Enclosing the natural occupation numbers of chloroethane

Chloroethane, C₂H₅Cl, has the SMILES CCCl, whose order numbers its heavy atoms. The conformer taken has these (x, y, z) in Å and their images under x → −x: C1 (0, 0.47, 0.65), C2 (0, −0.55, −0.48), Cl3 (0, 0.28, −2.07), H on C1 (0, −0.05, 1.61), H on C1 (0.89, 1.11, 0.60), H on C2 (0.89, −1.18, −0.45). Ĥ is the Coulomb Hamiltonian of 8 electrons (26 more are frozen) in 8 orbitals: 3a″² 12a′² 4a″² 13a′² of Hartree–Fock (RHF) in cc-pVDZ, and the span of their 4 most occupied MP2 natural virtuals. Its rounded integrals define a finite-basis problem, not the continuum one. Energies are in mEh, with totals counted from E(RHF) = −538.159 Eh. The Fock levels are 3a″ −527 (48% on H), 12a′ −505 (42% on Cl3), 4a″ −428, 13a′ −428, 14a′ 403, 5a″ 828, 15a′ 985 and 6a″ 992. Percentages are uncertified weights of orbitals on atoms (all H together) and, below, of vectors in excitations i → a of the RHF determinant (only the largest are listed).

ψ is the lowest of 900 ¹A′ states (in Cs), and n₁ ≥ … ≥ n₈ are the eigenvalues of its spin-summed one-electron density matrix. Given sharp floors L under its energy and β under the next level, bound them from the energies E and occupations of trial states φ: the normalized Møller–Plesset wavefunctions through a given order. Bounds are rounded outwards. Widths are taken from the printed bounds; other table entries, intermediate steps and diagnostics use unrounded values.

As an exception, sums of occupations come from their rounded bounds. The margin (±) from Weyl's inequality is rounded up.

The second ¹A′ level (98% 13a′ → 14a′), rounded down, is β = 442. A verified Cholesky factorization of Ĥ − β plus a rank-one term proves that only ψ lies below it (this step needs the whole matrix, and is not timed below). A converged Temple bound gives L ≈ −44.9772. By Eckart, the angle between φ and ψ has sin²θ ≤ (E − L)/(β − L). Half of any orbital's occupation is a probability, sin²α, and no measurement separates two states by more than their angle, so α moves by at most θ. By min–max this holds for each n_k.

Order 2 lies 0.11847 above L, so θ ≤ arcsin √(0.11847/486.977) ≈ 0.01560. Its n₅ = 0.0129 has α = 0.0805, so ψ's lies between 2 sin²(0.0805 − θ) and 2 sin²(0.0805 + θ), in [0.008, 0.019]. Its n₄ = 1.9811 has α = 1.4733, so ψ's lies between 2 sin²(1.4733 − θ) and 2 sin²(1.4733 + θ), in [1.974, 1.987]. Weyl's inequality with the trace distance gives only n₅ = 0.0129 ± 0.0312, which does not even prove it positive. The last column divides by the uncertified true n₅ = 0.0143.
φ | dimension | ms to find φ | E − L | θ ≤ | true θ (uncertified) | n₄ of φ | of ψ | n₅ of φ | of ψ | width/n₅
RHF | 1 | <0.1 | 45.0 | 0.309 | 0.15 | 2 | [1.815, 2] | 0 | [0, 0.185] | 13
order 1 | 81 | 0.7 | 1.84 | 0.0616 | 0.032 | 1.9863 | [1.958, 2] | 0.0091 | [0, 0.034] | 2.4
order 2 | 611 | 1 | 0.118 | 0.0156 | 0.0082 | 1.9811 | [1.974, 1.987] | 0.0129 | [0.008, 0.019] | 0.77
order 3 | 891 | 2 | 0.00958 | 0.00444 | 0.0023 | 1.9800 | [1.9781, 1.9818] | 0.0139 | [0.0125, 0.0155] | 0.21
order 4 | 900 | 2 | 0.000833 | 0.00131 | 0.00070 | 1.9798 | [1.9792, 1.9804] | 0.0142 | [0.01376, 0.01465] | 0.062

With order 4's θ ≤ 0.00131:
occupation | φ's natural orbital | in φ | α | in ψ
n₁ | 94% 3a″ | 2.0000 | 1.5663 | [1.999932, 1.999980]
n₂ | 98% 12a′ | 1.9896 | 1.4985 | [1.98919, 1.98996]
n₃ | 98% 13a′ | 1.9868 | 1.4896 | [1.98641, 1.98727]
n₄ | 94% 4a″ | 1.9798 | 1.4701 | [1.9792, 1.9804]
n₅ | 96% 14a′ | 0.0142 | 0.0844 | [0.01376, 0.01465]
n₆ | 96% 15a′ | 0.0107 | 0.0733 | [0.01034, 0.01112]
n₇ | 99% 6a″ | 0.0107 | 0.0731 | [0.01030, 0.01107]
n₈ | 99% 5a″ | 0.0082 | 0.0641 | [0.00787, 0.00855]

The weak occupations, from n₅ on, add up to [0.0422, 0.0454], while 8 less the others gives [0.0423, 0.0453]. No occupation is proved to lie between 0.02 and 1.98, a common rule for choosing active orbitals, and n₄ remains undecided. Lowering L by 0.1 would widen n₅ to [0.0097, 0.0195], by 1 to [0.003, 0.034] and by 10 to [0, 0.102].